Exactly solvable pieces for the mixed-spin (1/2, 5/2) Heisenberg model on a bond-depleted body-centred cubic lattice, J = (1, 2/3, 1/3, 1)

Spins 1/2 (A sites) and 5/2 (B sites) sit on an infinite body-centred cubic lattice with 1/6 of its bonds removed. Its 3D cell has six sites (A1, A2, B1 to B4), and A2(1,0,0) is A2 shifted by (1,0,0) cells. Each cell's 20 bonds form four symmetry classes:
class 1, J₁ = 1: A1–A2, A1–A2(1,0,0), A1–A2(0,1,0), A1–A2(1,1,0) (making sheets)
class 2, J₂ = 2/3: B1–B4(0,1,0), B1–B4(1,1,0), B2–B3, B2–B3(−1,0,0) (making chains)
class 3, J₃ = 1/3: B1–B2(0,0,1), B1–B2(1,0,1), B3–B4(0,0,−1), B3–B4(1,0,−1) (making chains)
class 4, J₄ = 1: A1–B1, A1–B1(−1,0,0), A1–B2, A1–B2(1,0,0), A2–B3, A2–B3(−1,0,0), A2–B4, A2–B4(−1,0,0) (making one-dimensional strands)
H = Σ J Sᵢ·Sⱼ counts each bond once, with ħ = 1. Bound the ground-state energy per site, e.

Decimal bounds are rounded outwards (lower ones down, upper ones up). Gaps and percentages come from the printed numbers.

Let cₖ be the mean of ⟨S·S⟩ over class k. The classes have 2/3, 2/3, 2/3 and 4/3 bonds per site, so e = (2/3)c₁ + (4/9)c₂ + (2/9)c₃ + (4/3)c₄. An operator inequality on a small piece, averaged over its symmetry copies, constrains c₁, c₂, c₃ and c₄ in any state. Minimizing e under such constraints gives a lower bound. A piece's sites are numbered as listed, and a sum of spins shares its letter with its quantum number.

Single bonds allow −3/4 ≤ c₁ ≤ 1/4 for spins 1/2 and 1/2, −35/4 ≤ c₂, c₃ ≤ 25/4 for spins 5/2 and 5/2 and −7/4 ≤ c₄ ≤ 5/4 for spins 1/2 and 5/2, so e ≥ −26/3, with the optimum c = (−3/4, −35/4, −35/4, −7/4).

Stars.
(a) On the four-arm star {A1, B1, B2, B1(−1,0,0), B2(1,0,0)}, K = S₂+S₃+S₄+S₅ and T = S₁+K give S₁·K = (1/2)T(T+1) − (1/2)K(K+1) − 3/8, with minimum −11/2 at (K, T) = (10, 19/2) (next −5 at (9, 17/2), then −9/2 at (8, 15/2)). Its four bonds of class 4 give 4c₄ ≥ −11/2, which the last optimum's −7 violates.
(b) On the four-arm star {B1, A1, A1(1,0,0), B4(0,1,0), B4(1,1,0)}, K = S₂+S₃+S₄+S₅ and T = S₁+K give S₁·K = (1/2)T(T+1) − (1/2)K(K+1) − 35/8, with minimum −35/2 at (K, T) = (6, 7/2) (next −15 at (5, 5/2), then −13 at (6, 9/2)). Its bonds 1–4, 1–5 (class 2) and 1–2, 1–3 (class 4) give 2c₂ + 2c₄ ≥ −35/2, which the last optimum's −21 violates.
(c) On the six-arm star {B1, A1, A1(1,0,0), B2(0,0,1), B4(0,1,0), B2(1,0,1), B4(1,1,0)}, K = S₂+…+S₇ and T = S₁+K give S₁·K = (1/2)T(T+1) − (1/2)K(K+1) − 35/8, with minimum −30 at (K, T) = (11, 17/2) (next −55/2 at (10, 15/2), then −25 at (9, 13/2)). Its bonds 1–5, 1–7 (class 2), 1–4, 1–6 (class 3) and 1–2, 1–3 (class 4) give 2c₂ + 2c₃ + 2c₄ ≥ −30, which the last optimum's −77/2 violates.
(d) On the eight-arm star {A1, A2, A2(1,0,0), A2(0,1,0), A2(1,1,0), B1, B2, B1(−1,0,0), B2(1,0,0)}, K = S₂+…+S₉ and T = S₁+K give S₁·K = (1/2)T(T+1) − (1/2)K(K+1) − 3/8, with minimum −13/2 at (K, T) = (12, 23/2) (next −6 at (11, 21/2), then −11/2 at (10, 19/2)). Its bonds 1–2, 1–3, 1–4, 1–5 (class 1) and 1–6, 1–7, 1–8, 1–9 (class 4) give 4c₁ + 4c₄ ≥ −13/2, which the last optimum's −10 violates.
By (a), (b), (c) and (d), e = (1/18)(4c₄) + (1/9)(2c₂ + 2c₄) + (1/9)(2c₂ + 2c₃ + 2c₄) + (1/6)(4c₁ + 4c₄) ≥ −11/36 − 35/18 − 10/3 − 13/12 = −20/3, now at c = (−1/4, −59/8, −25/4, −11/8).

Complete multipartite pieces.
(e) On the complete bipartite graph of 2 + 3 sites {A1, A1(1,0,0), A2(1,0,0), B1, B2(1,0,0)}, K = S₁+S₂, L = S₃+S₄+S₅ and T = K+L give K·L = (1/2)T(T+1) − (1/2)L(L+1) − (1/2)K(K+1), with minimum −13/2 at (K, L, T) = (1, 11/2, 9/2) (next −11/2 at (1, 9/2, 7/2)). Its bonds 1–3, 2–3 (class 1) and 1–4, 1–5, 2–4, 2–5 (class 4) give 2c₁ + 4c₄ ≥ −13/2, which the last optimum's −6 satisfies.
They gain nothing, as c = (−1/4, −59/8, −25/4, −11/8) still satisfies all 12 inequalities kept for these pieces. The others aren't listed here.

Trial states give upper bounds.
Put A2, B1 and B2 down and A1, B3 and B4 up, reversing with each step along the third axis. Then 4 of 4, 4 of 4, 4 of 4 and 8 of 8 bonds are antiparallel, so c = (−1/4, −25/4, −25/4, −5/4) and e ≤ −6.
On each antiparallel bond, with i up and j down, now apply exp(−2iθ SˣᵢSʸⱼ), and write s = sin θ, u = cos θ. These gates commute, and a partner of spin S shortens a site's mean spin by u^(2S). Summing 2S over a site's partners gives m = 24 (A1, A2) and 22 (B1, B2, B3, B4). With g = uᵐ⁻¹, a gated bond's ⟨S·S⟩ is multiplied by gᵢgⱼ + s(gᵢ + gⱼ):
  c₁ = −(1/4)u⁴⁶ − (1/2)su²³
  c₂ = −(25/4)u⁴² − (25/2)su²¹
  c₃ = −(25/4)u⁴² − (25/2)su²¹
  c₄ = −(5/4)u⁴⁴ − (5/4)su²¹ − (5/4)su²³
At s = 0.05, c ≈ (−0.26030, −6.53874, −6.53874, −1.30463) and e ≤ −6.2722.

Each row keeps the pieces above it, except in the last column. Gaps run from the exact fractions above to the −6.2722 of the gated state, relative to its magnitude.
pieces added | inequalities kept for these pieces (the strongest for each left side) | e ≥ | gap | e ≥ from these and single bonds
single bonds | 8 | −8.6667 | 38% | −8.6667
stars | 22 | −6.6667 | 6.3% | −6.6667
complete multipartite pieces | 12 | −6.6667 | 6.3% | −7.0556
The last column also rests on:
  2c₂ + 2c₃ + 2c₄ ≥ −65/2, from equal weights on the complete bipartite graph of 2 + 3 sites {B1, B1(1,0,0), A1(1,0,0), B2(1,0,1), B4(1,1,0)}
  4c₁ + 4c₄ ≥ −7, from equal weights on the complete bipartite graph of 2 + 4 sites {A1, A1(1,0,0), A2(1,0,0), A2(1,1,0), B1, B2(1,0,0)}
  2c₁ + 2c₂ + 4c₄ ≥ −21, from equal weights on the complete bipartite graph of 2 + 4 sites {A1, B3, A2, A2(1,0,0), B2, B2(1,0,0)}
  for complete multipartite pieces, e = (1/9)(2c₁ + 4c₄) + (1/9)(2c₂ + 2c₃ + 2c₄) + (1/18)(4c₁ + 4c₄) + (1/9)(2c₁ + 2c₂ + 4c₄) ≥ −13/18 − 65/18 − 7/18 − 7/3 = −127/18
Of the inequalities kept in all rows together, 26 aren't printed above, as no bound in the table needs them.

So −6.6667 ≤ e ≤ −6.2722. The gated state leaves slack 0.2815 in (a), 1.8133 in (b), 1.2358 in (c) and 0.2403 in (d). Multiplied by 1/18, 1/9, 1/9 and 1/6, that is 4%, 51%, 35% and 10% of the gap of 0.3945. With e ≤ −6.2722, single bonds and the lettered inequalities force −8.194 ≤ c₂ ≤ −5.599; −8.026 ≤ c₃ ≤ −4.474; −1.375 ≤ c₄ ≤ −0.556.

Varying J₃ alone also uses:
  4c₁ ≥ −3/2, from equal weights on the four-arm star {A1, A2, A2(1,0,0), A2(0,1,0), A2(1,1,0)}
  2c₃ + 2c₄ ≥ −35/2, from equal weights on the four-arm star {B1, A1, A1(1,0,0), B2(0,0,1), B2(1,0,1)}
The bound is then a broken line:
J₃ | optimal c | e ≥
0 to 2/3 | (−1/4, −59/8, −25/4, −11/8) | −95/18 − (25/6)J₃
2/3 to 1 | (−1/4, −25/4, −59/8, −11/8) | −43/9 − (59/12)J₃
1 to 2 | (−3/8, −25/4, −15/2, −5/4) | −169/36 − 5J₃